Relaxation rate of a birth–death process with self-repressed production

A count n = 0, 1, 2, … rises by one at rate b(n) = 0.25n + 10/(n + 1) (division + self-repressed production) and falls by one at rate d(n) = 0.25n(n + 1) + 4n/(n² + 1) (recombination with an excess partner + substrate-inhibited removal). Bound the generator's gap Δ, with no cut-off on n.

Bounds are rounded outwards (lower ones down, upper ones up), and the constant B in Hardy's inequality is rounded up. Percentages come from the printed bounds.

For any observable f, the differences f(n+1) − f(n) decay under a tridiagonal matrix whose row n is −d(n), a(n) = b(n) + d(n+1), −b(n+1). Constants drop out, so its lowest level is Δ. A positive trial vector with successive ratios v(n) gives Chen's Barta-type bound Δ ≥ inf κ(n), κ = a(n) − d(n)/v(n−1) − b(n+1)v(n).
With v = 1, κ = (2n⁷ + 11n⁶ + 27n⁵ + 65n⁴ + 59n³ + 90n² + 114n + 116)/[4(n + 2)(n + 1)(n² + 1)(n² + 2n + 2)], and runs 7.25, 121/60, 101/60, 1.99, 2.41, 2.87, …. Its least value is at n = 2, so Δ ≥ 101/60.

From π(n+1)/π(n) = b(n)/d(n+1), the equilibrium π runs 0.044, 0.174, 0.295, 0.269, 0.147, 0.053, 0.014, 0.0028, …, with median 2. Hardy's inequality gives Δ ≥ 1/(4B), where B is the largest product of a tail's probability and the resistance Σ1/(πb) between it and the median. From the unrounded π, the largest on each side are 0.2177 × 1.094 for n ≤ 1 and 0.2180 × 2.027 for n ≥ 4. So Δ ≥ 1/(4 × 0.442) ≥ 0.565.

To force κ ≥ x, take p(n) = b(n+1)v(n) from the pivots p(n) = a(n) − x − b(n)d(n)/p(n−1). Long values of b, d and a are shown to five digits, but used unrounded:
n | b | d | a | p at x = 2.26, rounded down | at 2.27, up
0 | 10 | 0 | 12.5 | 10.24 | 10.23
1 | 5.25 | 2.5 | 8.35 | 4.808 | 4.798
2 | 23/6 | 3.1 | 241/30 | 3.301 | 3.287
3 | 3.25 | 4.2 | 625/68 | 2.796 | 2.769
4 | 3 | 101/17 | 293/26 | 2.634 | 2.563
5 | 35/12 | 215/26 | 6245/444 | 2.648 | 2.386
6 | 41/14 | 825/74 | 6121/350 | 2.898 | 1.535
7 | 3 | 14.56 | 1397/65 | 4.159 | −9.233
8 | 28/9 | 1202/65 | 26.050 | – | –
As p(7) ≥ b(8), continue with v = 1. Then κ(8 + j) − 2.26 ≥ (50j⁷ + 2849j⁶ + 69097j⁵ + 923979j⁴ + 7349093j³ + 34709862j² + 89920750j + 98234300)/[100(j + 10)(j + 9)(j² + 18j + 82)(j² + 16j + 65)] ≥ 0, so Δ ≥ 2.26. The pivot −9.233 shows that a finite block has a level at or below 2.27, so Δ ≤ 2.27.

The same two tests, with x optimized:
pivots kept | tail v | Δ ≥ | Δ ≤ | width over the best upper bound | seconds
2 | 1 | 1.68 | 6.26 | 202% | 0.4
3 | 11/10 | 2.07 | 3.93 | 82% | 0.4
5 | 1 | 2.222 | 2.50 | 12% | 0.4
6 | 1 | 2.250 | 2.329 | 3.5% | 0.3
8 | 1 | 2.26183 | 2.2649 | 0.14% | 0.3
9 | 1 | 2.26220 | 2.26264 | 0.019% | 0.4
11 | 1 | 2.26225 | 2.26227 | <0.001% | 0.3

So 2.26225 ≤ Δ ≤ 2.26227, a width of under 0.001% of the upper bound. Hardy reaches 25% of that bound, and v = 1 reaches 74%. The test function n has ⟨b⟩/Var n ≈ 4.00/1.71, about 1.03 times that bound (uncertified).